A ground-state bootstrap for a spin-½ chain with YXY and Z terms

Each site n ∈ ℤ has a spin ½, with Pauli matrices Xₙ, Yₙ, Zₙ, and

H = Σₙ [−YₙXₙ₊₁Yₙ₊₂ + 0.5 Zₙ].

Without a trial state, bound ⟨YₙXₙ₊₁Yₙ₊₂⟩ and the energy per site, e, in every translation-invariant ground state.

Bounds are rounded outwards (lower ones down, upper ones up). Widths and percentages come from the printed bounds.

A ground state is stationary and no local operator A can lower its energy, so ⟨[H, A]⟩ = 0 and ⟨A†[H, A]⟩ ≥ 0. Here

[H, Xₙ] = 2i(0.5Yₙ + Yₙ₋₂Xₙ₋₁Zₙ + ZₙXₙ₊₁Yₙ₊₂),
[H, Yₙ] = 2i(−0.5Xₙ − Yₙ₋₁ZₙYₙ₊₁),
[H, Zₙ] = 2i(−Yₙ₋₂Xₙ₋₁Xₙ + Yₙ₋₁YₙYₙ₊₁ − XₙXₙ₊₁Yₙ₊₂).

A semidefinite program over locally translation-invariant density matrices on four spins gives only ⟨YₙXₙ₊₁Yₙ₊₂⟩ ≥ −1. Each line adds one equation, or the real part of one inequality, rescaled and with its strings translated to the origin. It was picked for its gain and brevity, from up to 12 violated ones tried at that step. Its value at the previous optimum and the program's new bound follow. Any last steps that gained almost nothing are left out.
- A = 3X₁Z₂ − iY₁Z₂: ⟨5Z₁ − 29Y₁X₂Y₃ − 6Z₁Y₂X₃Y₄⟩ ≤ −3 (was 29.00), and now ⟨YₙXₙ₊₁Yₙ₊₂⟩ ≥ −0.124.
- A = Z₂ − 2Z₁Z₂: ⟨11Y₁X₂Y₃ − 4Z₁Y₂X₃Y₄⟩ ≥ 0 (was −5.21), and now ⟨YₙXₙ₊₁Yₙ₊₂⟩ ≥ −0.032.
- A = X₁ − iY₁: ⟨Z₁ − 3Y₁X₂Y₃⟩ ≤ −1 (was −0.79), and now ⟨YₙXₙ₊₁Yₙ₊₂⟩ ≥ −0.001.
- A = Y₁Y₂Y₃: ⟨2Z₁ + X₁Y₂Y₃ + Y₁X₂Y₃ + Y₁Y₂X₃ + 2Y₁Z₂Y₄ + 2Y₁Z₃Y₄⟩ = 0 (was −2.00), and now ⟨YₙXₙ₊₁Yₙ₊₂⟩ ≥ 0.032.

Starting afresh from ⟨YₙXₙ₊₁Yₙ₊₂⟩ ≤ 1:
- A = Y₁Y₂Y₃: ⟨2Z₁ + X₁Y₂Y₃ + Y₁X₂Y₃ + Y₁Y₂X₃ + 2Y₁Z₂Y₄ + 2Y₁Z₃Y₄⟩ = 0 (was 1.00), and now ⟨YₙXₙ₊₁Yₙ₊₂⟩ ≤ 0.974.

Starting afresh from e ≤ 1.052:
- A = 2X₁X₂ − iX₁Y₂ − iY₁X₂: ⟨4Z₁ + 2Z₁Z₂ − 9Y₁X₂Y₃ − 2Y₁X₂Y₃Z₄ − 2Z₁Y₂X₃Y₄⟩ ≤ −2 (was 10.44), and now e ≤ 0.223.
- A = 2X₂ − 2iY₂ − Z₁X₂: ⟨5Z₁ − 4Z₁Z₂ + 8X₁Y₂Y₃ − 30Y₁X₂Y₃ + 8Z₁Y₂X₃Y₄⟩ ≤ −8 (was 17.41), and now e ≤ −0.044.
- A = X₁X₂ − 2iY₁X₂ − 2Y₁Y₂: ⟨13Z₁ + 6Z₁Z₂ − 4X₁Y₂Y₃ − 16Y₁X₂Y₃ − 4Y₁Y₂X₃ − 4Z₁Y₂X₃Y₄⟩ ≤ −6 (was 1.77), and now e ≤ −0.223.

The state may be averaged over complex conjugation and over the Pauli strings that commute with H, which settles many equations. With the remaining ones that fit the window (for single strings A within it), and the inequalities of all A on k adjacent spins, the bounds are as follows. Widths are those of e, relative to the estimate |e| ≈ 1.04292 from the trial state below.

spins | k | equations | ⟨YₙXₙ₊₁Yₙ₊₂⟩ | e | width / |e| | time
3 | 1 | 0 | −0.001 to 1 | −1.119 to −0.271 | 81% | 0.06 s
4 | 2 | 1 | 0.047 to 0.974 | −1.052 to −0.333 | 69% | 0.08 s
5 | 3 | 5 | 0.913 to 0.962 | −1.0465 to −1.0370 | 0.91% | 0.3 s
6 | 4 | 32 | 0.943 to 0.959 | −1.0465 to −1.0410 | 0.53% | 5 s

A matrix-product state of bond dimension 32 has ⟨YₙXₙ₊₁Yₙ₊₂⟩ = 0.9543 and proves e ≤ −1.04292. On six spins:

conditions | ⟨YₙXₙ₊₁Yₙ₊₂⟩
equations only | −0.959 to 0.959
equations, k = 1 | 0.143 to 0.959
equations, k = 2 | 0.146 to 0.959
equations, k = 3 | 0.937 to 0.959
equations, k = 4 | 0.943 to 0.959
e ≤ −1.04292 only | 0.906 to 0.971
equations, k = 4, e ≤ −1.04292 | 0.943 to 0.955

The interval from commutators, of width 0.016, is 4.1 times narrower than the one from the trial energy, of width 0.065. On six spins positivity alone gives e ≥ −1.0465, and commutators add nothing to these digits. Without a trial state, the best bounds are 0.943 ≤ ⟨YₙXₙ₊₁Yₙ₊₂⟩ ≤ 0.959 and −1.0465 ≤ e ≤ −1.0410. They come from the first table's row for six spins. The programs' certificates are not printed.